A bulk donor with spin–orbit coupling along one axis, in a Zeeman field

In effective atomic units, H = ½p² + 1.5σ_yp_z − 0.05σ_z − 1/r, with Pauli matrices σ. Enclose E, the lowest level with L_z = m = 1 and even parity under z → −z combined with σ_z, in the 3D continuum.

Bounds, including intermediate ones, are rounded outwards (lower ones down, upper ones up). Gaps and percentages come from the printed numbers.

Without the attraction, H₀ has the lowest band ½p² − √((1.5p_z)² + 0.05²). At its minimum the spin makes an angle with the field whose cosine is 1/45, and the energy is E₀ = −1.5²/2 − 0.05²/4.5 ≈ −1.12556.

Absorbing the coupling into a matrix gauge field costs at most 2.25/2, so the diamagnetic inequality at m = 1 gives E ≥ −0.125 − 1.125 − 0.05 = −1.3. Giving 0.125p² to the attraction puts its lowest level in this sector, n = 2, at −0.125/0.25. Then the band of H₀ − 0.125p² starts at −1.5²/1.5 − 0.75·0.05²/4.5 ≥ −1.5005. Together, E ≥ −2.0005. From above, the trial function r e^(−λr) with nℓ, spin = 2p, ↑ has ⟨H⟩ = 0.5λ² − 0.5λ − 0.05, and λ = 0.5 gives E ≤ −0.175.

To prove E ≥ ε, show that H − ε has no negative eigenvalue. For a share t of the kinetic energy, write H − ε = [t(p² + λ²)/2 − 1/r] + W. The bracket is diagonal in the Sturmians, which are Coulomb functions with the common exponent λ and ⟨1/r⟩ = 1. Its entries are tλn − 1, with n = radial nodes + ℓ + 1, so only the first few are negative. If W ≥ 0, then W ≥ WP(PWP)⁻¹PW for any projector P (Aronszajn), and with P on a few Sturmians that leaves a finite matrix. For one function φ, with w = ⟨s, Wφ⟩ on each Sturmian s, the determinant changes sign, so that one negative eigenvalue is lifted, if ⟨φ, Wφ⟩ + Σw²/(tλn − 1) < 0. Sturmians left out of a table have w = 0.

Take t = 0.2, λ = 1.8 and ε = −1.74. Then the band of H₀ − 0.1p² starts at −1.5²/1.6 − 0.8·0.05²/4.5 ≥ −1.40670. That is at least ε + tλ²/2 = −1.416, so W ≥ 0. For the single Sturmian φ with nℓ, spin = 2p, ↑,
  Wφ = [2.88/r + 0.12 + 1.5σ_yp_z − 0.05σ_z]φ.
The table has each operator's element between s and φ at λ = 1. By scaling, w is their sum with the weights 0.12/1.8 ≈ 0.066667, 1.5 and −0.05/1.8 ≈ −0.027778, plus 2.88 for s = φ.
s (nℓ, spin) | overlap | σ_yp_z | σ_z | w | tλn − 1 | w²/(tλn − 1)
2p, ↑ | 2 | 0 | 2 | 2.958 | −0.28 | −31.25
3p, ↑ | −1 | 0 | −1 | −0.03889 | 0.08 | 0.019
3d, ↓ | 0 | −1 | 0 | −1.500 | 0.08 | 28.13
The last column and ⟨φ, Wφ⟩ = 2.958 add up to −0.14 < 0. That lifts the bracket's only negative entry, so E ≥ −1.74.

Now P takes all Sturmians with n ≤ N. The upper bound is Rayleigh–Ritz's in the same shells, with its own λ, and both are checked in interval arithmetic.
N | functions | λ | t | lower | upper | gap/binding | seconds, given λ
2 | 1 | 1.9 | 0.19 | −1.74 | −0.1 | 13 | 0.009
3 | 3 | 1.8 | 0.16 | −1.60 | −0.54 | 8.5 | 0.009
4 | 6 | 1.7 | 0.14 | −1.52 | −0.81 | 5.7 | 0.009
6 | 15 | 1.7 | 0.101 | −1.40 | −1.07 | 2.6 | 0.01
8 | 28 | 1.7 | 0.08 | −1.36 | −1.174 | 1.5 | 0.01
11 | 55 | 1.7 | 0.063 | −1.296 | −1.227 | 0.55 | 0.01
15 | 105 | 1.5 | 0.059 | −1.263 | −1.2457 | 0.14 | 0.02
21 | 210 | 1.5 | 0.054 | −1.25137 | −1.25024 | 0.0090 | 0.05
29 | 406 | 1.5 | 0.054 | −1.250630 | −1.2506114 | 1.5e-4 | 0.2
36 | 630 | 1.5 | 0.054 | −1.25061933 | −1.25061891 | 3.4e-6 | 0.6
With E₀ = −1013/900, the binding energy obeys 0.12506335 ≤ E₀ − E ≤ 0.12506378, and relative gaps use its lower end. The earlier lower bounds fall short of the best upper one by 39% (diamagnetic inequality), 600% (shared kinetic energy) and 391% (one-function projection).

Perturbation theory from −1/8 adds −0.05 at first order, and −1.125 (ℓ = 2) at second order. Its total, −1.3000, is below the best lower bound by 39% of the binding energy.

Keeping only the lowest angular momenta, at N = 21 and the same λ, with t searched afresh:
max ℓ | its weight in ψ at N = 36 (uncertified) | lower | upper
1 | 0.0226 | −1.76 | −0.1
2 | 0.0647 | −1.61 | −0.56
3 | 0.1111 | −1.52 | −0.83
4 | 0.1297 | −1.44 | −1.00
5 | 0.1400 | −1.42 | −1.09

The best Ritz function's moments (uncertified), with the first trial's in brackets, are ⟨1/r⟩ ≈ 0.250 (0.250), ⟨r⟩ ≈ 5.00 (5.00), ⟨σ_yp_z⟩ ≈ −1.50 (0) and ⟨σ_z⟩ ≈ 0.0238 (1.00).

Other levels, bounded the same way:
sector | level | lower | upper | level − E ≥ | ≤
m = 0, even parity | 1 | −1.63041 | −1.63039 | −0.37980 | −0.37977
m = 0, odd parity | 1 | −1.62094 | −1.62092 | −0.37033 | −0.37030
m = 1, odd parity | 1 | −1.25053 | −1.25051 | 0.00008 | 0.00011

Varying the Zeeman field:
Zeeman field | E₀ | binding at least | at most
0 | −1.125 | 0.12499 | 0.12502
0.025 | −1.125 | 0.12502 | 0.12504
0.05 | −1013/900 | 0.12506 | 0.12507
0.1 | −2029/1800 | 0.12514 | 0.12517
0.2 | −2041/1800 | 0.12541 | 0.12544